Bose–Hubbard model on the square tube at fixed chemical potential: moment bootstrap

Each site of the infinite square tube (four legs, joined by a ring of rungs at every step) holds any number of bosons, n = b†b. A site has 2 leg bonds and 2 rung bonds.
H = −Σ_leg (b_i†b_j + h.c.) − ¼ Σ_rung (b_i†b_j + h.c.) + 6 Σ n_i(n_i − 1).
Bound e, the lowest energy per site over all particle numbers.

Bounds and proved ranges are rounded outwards (lower ends down, upper ends up). Gaps come from the rounded bounds.

For a first lower bound, dropping (b_i − b_j)†(b_i − b_j) ≥ 0 from every bond leaves 6n(n − 1) − (5/2)n on each site. For n = 0, 1, 2, … this convex function starts 0, −5/2, 7, 57/2, so e ≥ −5/2.

Trial states give the upper bounds −0.776 from a mean-field product with ⟨n⟩ = 0.58 and |⟨b⟩| = 0.62; −0.829 from a product of clusters of 3 sites; −0.803, −0.840, −0.864 and −0.868 from matrix-product states of bond dimension 2, 4, 8 and 12.

The bootstrap works with the moments of a large periodic lattice's ground state, which stays a ground state when averaged over the space group, complex conjugation and the global phase. Let 1 be a neighbour of site 0 across a leg bond and 2 be a neighbour across a rung bond, and average over the choices. Then
e = 6⟨b†²b²⟩ − 2⟨b₀†b₁⟩ − ½⟨b₀†b₂⟩.
Minimizing this under constraints that the ground state obeys gives a lower bound. For any operators O, the matrix ⟨O†O′⟩ is positive (positivity), and ⟨[H, O]⟩ = 0 (stationarity). As no O can lower the energy, the matrix G(O, O′) = ½⟨O†[H, O′] + O′†[H, O]⟩ is positive too (stability). For example,
G(b, b) = −12⟨b†²b²⟩ + 2⟨b₀†b₁⟩ + ½⟨b₀†b₂⟩
G(b†, b†) = 24⟨n⟩ + 12⟨b†²b²⟩ − 2⟨b₀†b₁⟩ − ½⟨b₀†b₂⟩
G(n, n) = 2⟨b₀†b₁⟩ + ½⟨b₀†b₂⟩
G(b², b²) = −12⟨b†²b²⟩ − 24⟨b†³b³⟩ + 4⟨b₀†²b₀b₁⟩ + ⟨b₀†²b₀b₂⟩
G(b†b², b†b²) = −12⟨b†²b²⟩ − 36⟨b†³b³⟩ − 12⟨b†⁴b⁴⟩ + 4⟨b₀†²b₀b₁⟩ + ⟨b₀†²b₀b₂⟩ + 2⟨b₀†³b₀²b₁⟩ + ½⟨b₀†³b₀²b₂⟩
G(b†², b†²) = 24 + 192⟨n⟩ + 156⟨b†²b²⟩ + 24⟨b†³b³⟩ − 8⟨b₀†b₁⟩ − 2⟨b₀†b₂⟩ − 4⟨b₀†²b₀b₁⟩ − ⟨b₀†²b₀b₂⟩
G(b, b†b²) = −12⟨b†²b²⟩ − 12⟨b†³b³⟩ + 2⟨b₀†²b₀b₁⟩ + ½⟨b₀†²b₀b₂⟩

The first rung is positivity for the operators 1, b₀², b₀³, and b, b† and n on site 0 and its 4 neighbours. Later rungs add stationarity and stability, which grow with the moments in use, and these groups of operators with their adjoints (not counting any that the first rung has):
hops (8 operators): b_i†b_j, n_j on bonds at site 0
far (46 operators): b within four steps
two-step (26 operators): b_i†b_k for two-step paths that contain site 0
cubics (42 operators): b_i, n_i b_i, n_i b_j, b_i†b_j² on the hops' bonds
pairs (17 operators): b_i², b_i b_j there
quartics (25 operators): b_i†²b_i², b_i†²b_i b_j, n_i n_j there
integers: ⟨O†(n₀ − m)(n₀ − m − 1)O′⟩ is positive, for m = 0…3 and O of degree 2 or less
Each dual certificate is checked in interval arithmetic. Its residual is controlled by a priori bounds ⟨b†ᵏbᵏ⟩ ≤ 1.3, 0.26, 0.13, 0.059, … for k = 1, 2, …, which follow from G(bᵏ, bᵏ) ≥ 0.

Each row keeps the earlier constraints. Where there was a choice, the first column shows the gap that each candidate would leave, and the best was taken. Gaps to −0.868 are relative to the size of the best trial state's hopping energy, which is 1.04.
gap if added | added | moments | largest matrix | e ≥ | gap | seconds (other candidates excluded)
– | first rung | 13 | 6 | −2.501 | 157% | 0.03
– | stationarity and stability | 21 | 6 | −2.501 | 157% | 0.02
hops 62%, far 157%, two-step 101%, cubics 17%, pairs 157%, quartics 157%, integers 156%* | cubics | 97 | 26 | −1.045 | 17% | 0.06
hops 17%, far 13%, two-step 17%, pairs 16%, quartics 17%, integers 15% | far | 193 | 49 | −1.002 | 13% | 0.2
hops 13%, two-step 13%, pairs 12%, quartics 12%, integers 10% | integers | 247 | 49 | −0.973 | 10% | 0.4
hops 10%, two-step 10%, pairs 9.8%, quartics 10% | pairs | 289 | 49 | −0.970 | 9.8% | 0.8
hops 9.8%, two-step 9.7%, quartics 9.2% | quartics | 334 | 49 | −0.964 | 9.2% | 0.5
hops 8.5%, two-step 8.8% | hops | 996 | 49 | −0.956 | 8.5% | 3
– | two-step | 1092 | 65 | −0.934 | 6.3% | 4
The last rung has 134 stationarity equations. Its gap is 27% without stability, 9.7%* without quartics, 8.8% without hops, 8.6% without far, 8.6% without cubics, 8.5% without two-step, 6.4% without integers, 6.4% without stationarity and 6.4% without pairs. An asterisk means that the solver stalled short of the optimum, and the entry is the best that was certified with those constraints or some of them.

Some optimal moments of the first and last rungs follow. They are uncertified, and quantities at an optimum use their unrounded values. Extremizing a moment on the last rung, with the energy held below the best trial state's, proves a range for it. A dash marks a first-rung moment that isn't in e.
moment | first rung | last rung | proved range
⟨n⟩ | 1.00 | 0.62 | 0.51 to 0.75
⟨b†²b²⟩ | 0.000 | 0.030 | 0.014 to 0.043
⟨b₀†b₁⟩ | 1.000 | 0.462 | 0.395 to 0.488
⟨b₀†b₂⟩ | 1.00 | 0.38 | 0.15 to 0.46
⟨n₀n₁⟩ | – | 0.31 | 0.15 to 0.50
⟨b†³b³⟩ | – | 0.00034 | −0.00001 to 0.00071
At the last optimum, G(b, b†b²)² ≤ G(b, b) G(b†b², b†b²) reads 0.144² ≤ 0.754 × 0.0718. The density is strictly between 0 and 1, which excludes a Mott insulator of integer filling. In all, −0.934 ≤ e ≤ −0.868. Fitted to the last rung's moments, the operator A ≈ b₀ + 2.36n₀b₀ − 0.55 Σ_leg b_j − 0.16 Σ_rung b_j + 0.11n₀ Σ_leg b_j + 0.068n₀ Σ_rung b_j − 0.34 Σ_leg n_j b_j − 0.2 Σ_rung n_j b_j has ⟨A†A⟩ = 0.0014 before rounding, against 0.62 for its first term alone, so its square is a nearly tight constraint.

With stationarity, stability, cubics, far and integers added, at other chemical potentials:
coefficient of Σ n | e ≥ | trial state's e | ⟨n⟩
−3 | −3.46 | −3.32 | 0.84 to 1.04
−6 | −6.52 | −6.32 | 0.97 to 1.18